An electron and a repulsive charge in a spherical cavity with a Robin wall: local-energy bounds

In effective atomic units, H = −½∇² + 1/r acts in the 3D continuum region r < 0.5, with ∂ψ/∂r = −0.25ψ at r = 0.5. Bound E, the lowest level with ℓ = 0, from both sides. Levels are counted within that sector.

Bounds, including intermediate ones, are rounded outwards (lower ones down, upper ones up). Gaps and shortfalls come from the printed numbers.

Since 1/r ≥ 2, and the lowest level without it is at least 0.7315, E ≥ 2.731.

Put r = ½x and write the radial function as f(x). On 0 < x < 1,
  Hf = [−2x f″ − 4f′ + 2f]/x.
The boundary condition is f′(1) = −(1/8)f(1). If f > 0 inside, E lies between the extremes of the local energy e = Hf/f (Barta). For e to stay finite, f needs f′(0) = ½f(0) (the cusp).

For f = a₀ + a₁x + a₂x² that means a₀ − 2a₁ = 0 and a₀ + 9a₁ + 17a₂ = 0, so f = 34 + 17x − 11x². Then e = (166 − 22x)/(34 + 17x − 11x²), which is least at x = 1 and greatest at x = 0, so 3.6 ≤ E ≤ 83/17.

Degree 4 allows:
  f = 40 + 20x − 9x² − 4x³ + x⁴,
  f′ = 20 − 18x − 12x² + 4x³,
  f″ = −18 − 24x + 12x²,
  x·Hf = 148x + 78x² − 48x³ + 2x⁴,
  e = (148 + 78x − 48x² + 2x³)/(40 + 20x − 9x² − 4x³ + x⁴).
Expand both polynomials in x^j(1 − x)^(4 − j):
j | numerator | denominator | ratio
0 | 148 | 40 | 3.7000
1 | 670 | 180 | 3.7222
2 | 1074 | 291 | 3.6907
3 | 732 | 198 | 3.6970
4 | 180 | 48 | 3.7500
The denominators are positive, so f has no other zero and e is a weighted mean of the ratios. Rows 2 and 4 prove 3.6907 ≤ E ≤ 3.7500.

Degree 6 does better:
  f = 3550 + 1775x − 805x² − 342x³ + 57x⁴ + 25x⁵ − 4x⁶,
  f′ = 1775 − 1610x − 1026x² + 228x³ + 125x⁴ − 24x⁵,
  f″ = −1610 − 2052x + 684x² + 500x³ − 120x⁴,
  x·Hf = 13210x + 6598x² − 2964x³ − 1386x⁴ + 386x⁵ − 8x⁶,
  e = (13210 + 6598x − 2964x² − 1386x³ + 386x⁴ − 8x⁵)/(3550 + 1775x − 805x² − 342x³ + 57x⁴ + 25x⁵ − 4x⁶).
Expand both polynomials in x^j(1 − x)^(6 − j):
j | numerator | denominator | ratio
0 | 13210 | 3550 | 3.721127
1 | 85858 | 23075 | 3.720823
2 | 228176 | 61320 | 3.721070
3 | 316938 | 85188 | 3.720454
4 | 242574 | 65201 | 3.720403
5 | 97000 | 26068 | 3.721037
6 | 15836 | 4256 | 3.720865
Rows 4 and 0 prove 3.720403 ≤ E ≤ 3.721127. Subdivision sharpens that to 3.720663 ≤ E ≤ 3.721127, with e least near x = 0.59.

The next level in the sector is Δ ≈ 42.8 higher. Polynomials fitted to flatten e about a numerical solution's energy, checked exactly, give:
degree | lower | upper | gap/Δ | seconds
4 | 3.713 | 3.729 | 3.7e-4 | 0.006
6 | 3.720761 | 3.720821 | 1.4e-6 | 0.01
8 | 3.72079086 | 3.72079100 | 3.3e-9 | 0.01

At E ≈ 3.721 the eigenfunction's series begins 1 + 0.5x − 0.227x² − 0.0964x³ + 0.0163x⁴ + 0.00652x⁵, and f/3550 begins 1 + 0.5x − 0.227x² − 0.0963x³ + 0.0161x⁴ + 0.00704x⁵. The printed f of degree 6 has ⟨r⟩ ≈ 0.3778, against 0.3778 for the eigenfunction (both uncertified). Its bounds are 1.1e-5 Δ apart, while its mean energy agrees with E to 1e-8 Δ. The comparison bound falls short of the best upper bound by 0.023 Δ (potential's minimum).

The sector's lowest level of H + g/r is concave in g, with slope ⟨1/r⟩. Local-energy bounds put it above 6.628 at g = 1, above 0.731 at g = −1 and below 3.721 at g = 0. The two chords give 2.907 ≤ ⟨1/r⟩ ≤ 2.990.